Twelve spin-polarized electrons on Haldane's sphere at 2l = 25 with V₁ repulsion

N = 12 spin-polarized electrons share the 26 orbitals of one Landau level on a sphere, a finite shell with l = 25/2. That is the value 2l = 2 N + 1 of the anti-Pfaffian ν = 1/2 state. With n_m the number of pairs of angular momentum 2l − m (m odd), and Haldane's pseudopotentials V_m as coefficients,
H = n₁.
Bound the ground-state energy E.

Bounds are rounded outwards (lower ones down, upper ones up). Gaps come from the printed numbers.

The 13 numbers n_m ≥ 0 sum to 66. Spread evenly over the pair states they give 9.95, the mean energy of all 9,657,700 states. The occupations 01110000001111110000001110 of the L_z orbitals give E ≤ 5.76. An unrestricted determinant (0.2 s) gives E ≤ 5.03. The best vector in 194,668 occupation states (22 s) gives E ≤ 3.40. Gaps to the best upper bound are given as shares of the 6.55 gained below that mean.

Minimizing ⟨H⟩ over mean n_m, under conditions that every state obeys, bounds E from below. The rank-k density multipole has the square G_k = 12 + 2 Σ R_k(m) n_m ≥ 0, where the 6j symbol in R_k(m) = 26(−1)^m{25/2 25/2 25−m; 25/2 25/2 k} makes it a polynomial in x = (25 − m)(26 − m)/337.5 − 1: R₁ = x, R₂ = (675 x² + 2 x − 225)/448.
The G_k with k ≤ 16 leave the bound at the trivial 0. So does the full linear program, which leaves a gap of 52%.

For cubic O, O†O + OO† has no three-body part, so it constrains the n_m too. Its positivity for O = a†a†a† (T1: 33 blocks up to 4×4, 60 ms) gives 1.29 (gap 32%). Adding O = a†a†a (T2: 37 blocks up to 13×13, 0.2 s) gives 2.61 (gap 12%). In all, 2.61 ≤ E ≤ 3.40, with the lower bound from the run with T2, whose own certificate isn't printed.

The mean n_m for m ≤ 19 at each optimum, and the structure factor from all the unrounded n_m (uncertified):
m | x | spread evenly | linear program | + T1, T2 | best trial
1 | 0.78 | 9.95 | 0 | 2.62 | 3.40
3 | 0.50 | 9.14 | 22.43 | 16.74 | 15.23
5 | 0.24 | 8.33 | 6.79 | 8.18 | 8.21
7 | 0.01 | 7.51 | 0 | 4.13 | 5.54
9 | −0.19 | 6.70 | 8.60 | 6.40 | 6.92
11 | −0.38 | 5.89 | 8.05 | 8.64 | 7.41
13 | −0.54 | 5.08 | 8.57 | 6.74 | 5.98
15 | −0.67 | 4.26 | 3.90 | 4.21 | 4.21
17 | −0.79 | 3.45 | 3.12 | 2.23 | 3.07
19 | −0.88 | 2.64 | 0 | 1.92 | 2.51
G_k/12 for k = 1, …, 12, linear program: 0, 0, 0, 0, 0.55, 3.17, 1.53, 1.34, 0, 0.39, 0, 0.02.
+ T1, T2: 0.00, 0.08, 0.18, 0.35, 0.74, 2.14, 1.28, 0.84, 0.58, 0.40, 0.24, 0.20.
Best trial: 0.02, 0.09, 0.22, 0.44, 0.89, 1.66, 1.29, 0.83, 0.59, 0.42, 0.31, 0.29.

Adding ⟨H⟩ ≤ 3.4 and extremizing each quantity proves that every ground state has 13.93 ≤ ⟨n₃⟩ ≤ 17.05, 9.91 ≤ ⟨G₆⟩ ≤ 30.48 and G₁ ≤ 2.60. As L(L + 1) = 168.75 G₁, its angular momentum is L ≤ 20, out of a possible 84.